30 particles with the Gaussian core exp(−2r²) in a periodic 3D cell

30 identical classical particles lie in a periodic cell of volume 30, which is a 1 : 1 : 2 box. They and their images interact by v(r) = exp(−2r²). Enclose e₀, the least value of the energy per particle e.

Bounds, including those on the frustration, are rounded outwards (lower ones down, upper ones up). Gaps come from the printed bounds.

The edges are 2.466, 2.466, 4.932, and the wave exp(2πik·x) with indices (n₁ n₂ n₃) has k² = q/24.329, where q = 4n₁² + 4n₂² + n₃². Take Ewald's split v = s + w with w = v and s = 0, as this Gaussian is wide, and let a hat denote the Fourier transform. Then e = b + ½ Σ s(r) + ½ Σ m ŵ(k). The first sum is over a particle's partners and images, averaged over particles, and the second over k ≠ 0, with m = |Σ exp(2πik·x)|²/900. The constant is b = [ŵ(0) − w(0)]/2 = 0.4843506216. Both sums are nonnegative, so e₀ ≥ 0.4843.

A Bravais lattice fits if its reciprocal basis has integer indices with determinant ±30. The best found are:
basis | q | first three r (partners) | ½ Σ m ŵ | e, at most
(1 2 3) (1 2 −3) (2 −1 3) | 29, 29, 29 | 1.103 (4), 1.133 (8), 1.56 (4) | 0.024466038 | 0.508816660
(2 −1 −2) (1 −2 3) (2 2 0) | 24, 29, 32 | 1.003 (2), 1.091 (2), 1.13 (2) | 0.029296 | 0.51365
(1 −2 −2) (1 0 5) (1 2 −3) | 24, 29, 29 | 1.056 (4), 1.103 (4), 1.233 (4) | 0.029739 | 0.51409
(1 1 4) (1 −2 3) (2 −1 −3) | 24, 29, 29 | 1.033 (4), 1.157 (2), 1.163 (2) | 0.02987 | 0.51423
None of 304 numerical descents beats the first.

Following Delsarte and Yudin, move a function g(x) = Σ g_k cos(2πk·x)/30 from the first sum to the second. Both stay nonnegative if g lies below s summed over images and g_k ≥ −ŵ(k), and the bound rises by [g₀ − g(0)]/2. Linear programs find g, and Taylor bounds on boxes prove the inequality. Gaps are relative to the 0.0245 between b and the upper bound. Unused waves have g_k = 0, so their ½ Σ m ŵ is dropped, which is listed for the best trial on the same scale. The relaxed (dual) optimum can give an unused wave an impossible m ≤ −0.002, and the first with k² < 5.5 is named.
q up to | waves | lower bound | gap | dropped | violated | seconds
8 | 28 | no gain | – | 100% | m(1 0 4) = −0.028 | 0.07
17 | 76 | no gain | – | 100% | m(3 0 0) = −0.0064 | 0.08
29 | 174 | 0.4906 | 74% | 10% | m(3 0 0) = −0.021 | 0.99
57 | 482 | 0.508064 | 3.1% | under 0.1% | m(3 2 3) = −0.076 | 1.4 (second of two passes)
89 | 926 | 0.508816619 | 0.00017% | under 0.1% | – | 9.2 (second of two passes)
So 0.508816619 ≤ e₀ ≤ 0.508816660. The smallest gaps also reflect the solver's tolerance, which tightens from row to row.

Some waves of the best certificate, with m averaged over those related by symmetry (uncertified; 0 means zero within the solvers' tolerance):
indices | number | q | k | ŵ | ŵ + g_k | m, relaxed | m, trial
(0 0 1) | 2 | 1 | 0.203 | 1.61 | 1.45 | 0 | 0
(0 0 2) | 2 | 4 | 0.405 | 0.875 | 0.760 | 0 | 0
(1 0 0) | 4 | 4 | 0.405 | 0.875 | 0.754 | 0 | 0
(1 0 4) | 8 | 20 | 0.907 | 0.0341 | 0.0122 | 0 | 0
(2 0 2) | 8 | 20 | 0.907 | 0.0341 | 0.00871 | 0 | 0
(2 1 0) | 8 | 20 | 0.907 | 0.0341 | 0.00581 | 0 | 0
(2 1 1) | 16 | 21 | 0.929 | 0.0278 | 0.00327 | 0 | 0
(1 1 4) | 8 | 24 | 0.993 | 0.0151 | 0.0021 | 0 | 0
(2 1 2) | 16 | 24 | 0.993 | 0.0151 | 8.4×10⁻⁷ | 0 | 0
(0 0 5) | 2 | 25 | 1.014 | 0.0124 | 0.00258 | 0 | 0
(2 0 3) | 8 | 25 | 1.014 | 0.0124 | 2.8×10⁻⁷ | 0 | 0
(1 0 5) | 8 | 29 | 1.092 | 0.00549 | 1.4×10⁻⁷ | 0 | 0
(2 1 3) | 16 | 29 | 1.092 | 0.00549 | 0 | 0.50 | 0.50
(2 0 4) | 8 | 32 | 1.147 | 0.00299 | 8.2×10⁻⁸ | 0 | 0
(2 2 0) | 4 | 32 | 1.147 | 0.00299 | 1.4×10⁻⁷ | 0 | 0
(1 1 5) | 8 | 33 | 1.165 | 0.00244 | 2.4×10⁻⁷ | 0 | 0
(2 2 1) | 8 | 33 | 1.165 | 0.00244 | 1.6×10⁻⁷ | 0 | 0
(0 0 6) | 2 | 36 | 1.216 | 0.00133 | 0 | 1 | 1
(2 1 4) | 16 | 36 | 1.216 | 0.00133 | 0.00082 | 0 | 0
(2 2 2) | 8 | 36 | 1.216 | 0.00133 | 1.1×10⁻⁷ | 0 | 0

The infinite bcc crystal has e = 0.507931408. This cell provably frustrates it, by between 0.000885 and 0.000886 per particle.